Magnetization steps of spins 1 on a sawtooth ring of 4 triangles

All 8 sites have spin s = 1. H = Σ J Sᵢ·Sⱼ over 12 bonds:
J = 3 on 1–2, 1–8, 2–3, 3–4, 4–5, 5–6, 6–7, 7–8
J = 1 on 1–3, 1–7, 3–5, 5–7
Bound the lowest energy E(S) of each total spin. With M the total Sᶻ, which M are provably the ground state's in H − hM?

Bounds on E(S) are rounded outwards (lower ones down, upper ones up). Gaps, steps and percentages come from the printed numbers.

The polarized state has E(8) = 8×3 + 4×1 = 28. A magnon Σ uᵢS⁻ᵢ lowers this by ε if εuᵢ = Σⱼ J sⱼ(uᵢ − uⱼ). Here Σⱼ J sⱼ is 8 on {1,3,5,7} and 6 on {2,4,6,8}, which leads to ε(ε − 6)(ε − 10)(ε − 12)(ε² − 14ε + 30)² = 0. The largest ε is 12. With each spin split into 2s spins 1/2, magnons are bosons whose hard cores and SᶻSᶻ repulsion (J > 0) only raise the energy, so E(8 − k) ≥ 28 − 12k, and ε is the saturation field. A mode with this ε has u = 1 on {1,3,5,7} and −1 on {2,4,6,8}.

For S = 2, split H − 3M into solvable pieces, whose minima add up to a lower bound. S(A) sums the spins on the sites A, and a ⊗ b → c gives the sizes of two spins and of their sum. M′ is a piece's own M:
  2 S₁·S(2,8) − M′ is least at 1 ⊗ 2 → 1: 2×(−3) − 1×1 = −7; likewise S₃·S(2,4), S₅·S(4,6) and S₇·S(6,8)
  0.5 S(1,2,3)² − M′ is least at spin 0: 0.5×0 − 1×0 = 0; likewise S(1,7,8)², S(3,4,5)² and S(5,6,7)²
Bonds in several pieces get their full J: 2 + 1 = 3 on 1–2 (and bonds equivalent by symmetry). The pieces' fields total 3×1 = 3 on every site. Subtract the squares' s(s+1) terms, 12. The sum is −4×7 − 12 = −40, so at M = S, E(S) ≥ −40 + 3S.

A moment bound minimizes ⟨H⟩ requiring only ⟨O†O⟩ ≥ 0 for spin polynomials O of a given degree (at degree 3, scalars and vectors on connected sites), and that S² acts as S(S+1) in the moments used. From degree 2 it also uses two facts about a sector's lowest state: ⟨[H, Sᵢ·Sⱼ×Sₖ]⟩ = 0, and ⟨[O, [H, O]]⟩ ≥ 0 for O = Σ c Sᵢ·Sⱼ. At S = 2 the sizes are 6 (<0.1 s), 71 (<0.1 s) and 286 (0.2 s) moments. Certified bounds on E(S), with the pieces retuned for each S:
S | multiplets | magnons ≥ | pieces ≥ | degree 1 ≥ | degree 2 ≥ | degree 3 ≥ | trial ≤
7 | 7 | 16.000 | 15.000 | 1.999 | 15.142 | 15.990 | 16.000
6 | 28 | 4.000 | 2.000 | −8.501 | 3.783 | 4.470 | 4.554
5 | 76 | −8.000 | −10.000 | −17.501 | −6.068 | −5.424 | −5.190
4 | 154 | −20.000 | −20.000 | −25.001 | −14.387 | −13.735 | −13.409
3 | 238 | −32.000 | −28.000 | −31.001 | −21.139 | −20.565 | −20.263
2 | 280 | −44.000 | −34.000 | −35.501 | −26.260 | −25.808 | −25.588
1 | 232 | −56.000 | −36.000 | −38.501 | −29.654 | −29.295 | −29.034
0 | 91 | −68.000 | −36.000 | −40.001 | −31.236 | −30.968 | −30.940

Relative to the spectrum's width, about 28 + 30.94 = 58.94, the worst gaps to the trial energies are 63% for magnons (at S = 0), 14% for pieces (at S = 2), 24% for degree 1 (at S = 7), 1.7% for degree 2 (at S = 4) and 0.55% for degree 3 (at S = 4).

M = S is lowest wherever its trial energy − hS is below the lower bound − hS′ of every other spin S′. That proves these steps below saturation:
  M = 0 between h = 0 and −29.295 + 30.94 = 1.645
  M = 1 between h = −29.034 + 30.968 = 1.934 and −25.808 + 29.034 = 3.226
  M = 2 between h = −25.588 + 29.295 = 3.707 and −20.565 + 25.588 = 5.023
  M = 3 between h = −20.263 + 25.808 = 5.545 and −13.735 + 20.263 = 6.528
  M = 4 between h = −13.409 + 20.565 = 7.156 and −5.424 + 13.409 = 7.985
  M = 5 between h = −5.19 + 13.735 = 8.545 and 4.47 + 5.19 = 9.66
  M = 6 between h = 4.554 + 5.424 = 9.978 and 16 − 4.554 = 11.446
  M = 7 between h = 16 − 4.47 = 11.53 and 28 − 16 = 12
The widest of these, at M = 0, spans 14% of the saturation field.